A dilute three-dimensional Bose gas with three repulsive steps

Spinless bosons fill space, with ħ = mass = 1 and a pair potential v(r) that is 100 up to r = 0.1, 2.25 up to r = 0.8, 1 up to r = 1 and 0 beyond. We bound the ground-state energy per particle, e, in the thermodynamic limit, at the densities n = 0.00001, n = 5×10⁻⁷, n = 10⁻¹² and n = 10⁻¹³.

Bounds on e are rounded outwards (lower ones down, upper ones up), and the gaps between them come from the printed numbers. Each k² is rounded down.

Solve ∇²f = vf outwards, with sinh(κr)/r and cosh(κr)/r, κ = √v: κ = 10 gives f′/f = 3.130 at r = 0.1, κ = 1.5 gives f′/f = 0.5735 at r = 0.8 and κ = 1 gives f′/f = 0.486049 at r = 1. Matching 1 − a/r gives the scattering length a = 0.486049/1.486049 = 0.32707. Energies marked * are in units of the dilute limit, 2πna. The mean field would give e* ≤ 1.772.

Dyson's lemma. If −∇²f + vf = k²f has f > 0 and f′ ≥ 0 up to R, then integrating along rays in the other particles' Voronoi cells gives H ≥ k²X/2, where X counts the particles with a neighbour within R. The others form a packing, so their share is at most √2/(nR³) (Hales), and e ≥ k²(1 − share)/2.

From above, take such an f with f′(b) just above 0, scaled to 1 from b on. Its product over pairs has e = (n/2)∫g(v − ½∇²ln f) (Jackson–Feenberg). The bracket is nonnegative, and as f ≤ 1 the pair distribution obeys g ≤ f²/(1 − h)², with h = n∫(1 − f²). So e ≤ e₂/(1 − h)², where e₂ = (n/2)∫(f′² + vf²).

Quantity | n = 0.00001 | n = 5×10⁻⁷ | n = 10⁻¹² | n = 10⁻¹³
na³ | 3.50×10⁻⁷ | 1.75×10⁻⁸ | 3.50×10⁻¹⁴ | 3.50×10⁻¹⁵
R | 66 | 180 | 15000 | 32000
k² | 0.00000344 | 1.68×10⁻⁷ | 2.9×10⁻¹³ | 2.99×10⁻¹⁴
packed share | 0.492 | 0.485 | 0.419 | 0.432
e* ≥ | 0.0425 | 0.0421 | 0.0409 | 0.0413
b | 20 | 60 | 5000 | 10000
h | 0.00332 | 0.00149 | 0.0000206 | 8.22×10⁻⁶
e₂* | 1.0199 | 1.00657 | 1.0001 | 1.0000
e* ≤ | 1.0268 | 1.0096 | 1.0002 | 1.0001

Cells (Lieb–Yngvason). In Neumann cells of side ℓ, keep a share η of the kinetic energy, with gap Δ = ηπ²/(2ℓ²), and turn the rest into UX, with U = (1 − η)k²/2. In the constant state |0⟩ of p particles, let q be the chance that a pair is within R, and q₀ ≤ 1 its value without walls. Then ⟨X⟩ ≥ x = p(q/q₀)(1 − (1 − q₀)^(p−1)), and counting pairs gives ⟨X²⟩/⟨X⟩ ≤ w = min(p, p(p − 1)q[2 + (p − 2)(4q₀ + (p − 3)q)]/x). Since X ≥ X|0⟩⟨0|X/⟨X⟩, the cell's energy Eₚ is at least the smaller root of E² − (Δ + Uw)E + ΔUx, and E₁ = 0. If Eₚ ≥ μp − c up to a p at which Eₚ ≥ μp, superadditivity extends that to all p, and e ≥ μ − c/(nℓ³). The tables show a few p, and their x, w and Eₚ* use unrounded inputs.

n = 0.00001: ℓ = 66, R = 21, k² = 0.000108 and η = 0.26 give Δ* = 14.3, U* = 1.94 and q = 0.09168. Take μ* = 0.4749.
p | 2 | 3 | 7 | 10
x | 0.1834 | 0.5130 | 2.763 | 4.951
w | 2.000 | 2.723 | 7.000 | 10.00
Eₚ* | 0.2849 | 0.7576 | 3.099 | 4.754
Eₚ* − μ*p | −0.6649 | −0.6671 | −0.2253 | 0.005
The worst of all p ≤ 10 is p = 3, so e* ≥ 0.4749 − 0.6671/2.87496, which certifies 0.242.

n = 5×10⁻⁷: ℓ = 200, R = 51, k² = 0.00000748 and η = 0.24 give Δ* = 28.8, U* = 2.77 and q = 0.05121. Take μ* = 0.6141.
p | 2 | 4 | 11 | 17
x | 0.1024 | 0.5728 | 4.162 | 8.572
w | 2.000 | 2.852 | 11.00 | 17.00
Eₚ* | 0.2394 | 1.289 | 6.262 | 10.45
Eₚ* − μ*p | −0.9888 | −1.1674 | −0.4931 | 0.0103
The worst of all p ≤ 17 is p = 4, so e* ≥ 0.6141 − 1.1674/4, which certifies 0.322.

n = 10⁻¹²: ℓ = 29000, R = 2700, k² = 4.98×10⁻¹¹ and η = 0.092 give Δ* = 263, U* = 11.0 and q = 0.003038. Take μ* = 1.353.
p | 2 | 12 | 25 | 51 | 76
x | 0.006075 | 0.3942 | 1.753 | 7.138 | 15.32
w | 2.000 | 2.450 | 4.000 | 10.64 | 21.94
Eₚ* | 0.06168 | 3.989 | 17.52 | 65.67 | 113.3
Eₚ* − μ*p | −2.64432 | −12.247 | −16.305 | −3.333 | 10.472
The worst of all p ≤ 76 is p = 25, so e* ≥ 1.353 − 16.305/24.389, which certifies 0.684.

n = 10⁻¹³: ℓ = 69000, R = 5400, k² = 6.23×10⁻¹² and η = 0.079 give Δ* = 398, U* = 14.0 and q = 0.001836. Take μ* = 1.435.
p | 2 | 16 | 33 | 71 | 109
x | 0.003671 | 0.4344 | 1.879 | 8.519 | 19.44
w | 2.000 | 2.481 | 4.081 | 11.96 | 26.32
Eₚ* | 0.04790 | 5.653 | 24.25 | 102.3 | 186.8
Eₚ* − μ*p | −2.8221 | −17.307 | −23.105 | 0.415 | 30.385
The worst of all p ≤ 109 is p = 33, so e* ≥ 1.435 − 23.105/32.8509, which certifies 0.731.

Result | n = 0.00001 | n = 5×10⁻⁷ | n = 10⁻¹² | n = 10⁻¹³
e* ≥, cells reoptimized for Temple's Ux(Δ − Uw)/(Δ − Ux) | 0.214 | 0.287 | 0.678 | 0.726
best gap/upper bound | 76% | 68% | 32% | 27%